Bound states of a network with four attractive vertices and four leads

The wires are AB, AC, BD, BE, CE, CF, DF of length 1. Half-infinite leads start at A, B, C and D. A continuous ψ has the energy ∫ψ′² + Σαψ(vertex)², with α = −1 at C, D, E and F; α = 0 at A and B. Count the levels λ = −κ² below the continuum, and bound them.

Bounds on λ and κ are rounded outwards (lower ones down, upper ones up), and for the supersolution κ coth κℓ is rounded down and κ/sinh κℓ up. Percentages and factors come from the printed bounds, and are rounded up.

For given vertex values, named after the vertices, the least energy is approached with ψ linear on the wires and nearly constant on the leads:

2A² + 3B² + 2C² + D² + E² + F² − 2AB − 2AC − 2BD − 2BE − 2CE − 2CF − 2DF
= 2(A − B/2 − C/2)² + (D − B − F)² + (E − B − C)² + (1/2)(B − 3C − 2F)² − 4(C + F)² + 2F².

With one negative square, there is exactly one negative level.

Cutting every wire at its midpoint lowers all levels, and forcing ψ = 0 at a vertex's neighbours raises the lowest. Either way, each attractive vertex is left at the centre of a star, whose κ solves one equation.

vertex | cut star | pinned star
C | κ[1 + 3 tanh(κ/2)] = 1, κ ≤ 0.553 | unbound: Σ1/ℓ = 3 ≥ 1
D | κ[1 + 2 tanh(κ/2)] = 1, κ ≤ 0.624 | unbound: Σ1/ℓ = 2 ≥ 1
E, F | κ[2 tanh(κ/2)] = 1, κ ≤ 1.044 | unbound: Σ1/ℓ = 2 ≥ 1

So λ₁ ≥ −1.09. No pinned star binds, though the network does.

For given vertex values, the least energy plus κ²∫ψ² is a quadratic form. Its matrix Q has the diagonal α + κ×(leads) + Σκ coth κℓ and the off-diagonals −κ/sinh κℓ. At κ = 0.65, (κ coth κℓ, κ/sinh κℓ) is (1.137, 0.933) for ℓ = 1. Rounded down and applied to (20, 24, 37, 39, 45, 56), Q gives

A: 2.924×20 − 0.933×(24 + 37) = 1.567
B: 4.061×24 − 0.933×(20 + 39 + 45) = 0.432
C: 3.061×37 − 0.933×(20 + 45 + 56) = 0.364
D: 1.924×39 − 0.933×(24 + 56) = 0.396
E: 1.274×45 − 0.933×(24 + 37) = 0.417
F: 1.274×56 − 0.933×(37 + 39) = 0.436

Such a positive vector with no negative row (a supersolution) makes Q positive semidefinite, so λ₁ ≥ −0.4225. In general Q has one negative pivot for each level below −κ². Take the pivots from A to F.

At κ = 0.643 they are 2.91, 3.75, 2.72, 1.68, 0.621, 0.0019, and at 0.642 the negative one is F's −0.0030, so −0.4135 ≤ λ₁ ≤ −0.4121.

Against that upper bound, κ² of the deepest cut star overstates the binding energy by at most a factor of 2.7, and the supersolution, with κ set just above the numerical ground state's, overstates it by at most 2.6%.

With R the inverse of the zero-energy form's matrix, changing one α by −1/Rᵥᵥ makes that form singular, and a level passes through zero.

vertex | α | Rᵥᵥ | the count becomes
A | 0 | 1/2 | 2 for α < −2
B | 0 | 1/4 | 2 for α < −4
C | −1 | 1/4 | 2 for α < −5
D | −1 | 3/4 | 2 for α < −7/3
E | −1 | 1 | 2 for α < −2
F | −1 | 1/2 | 2 for α < −3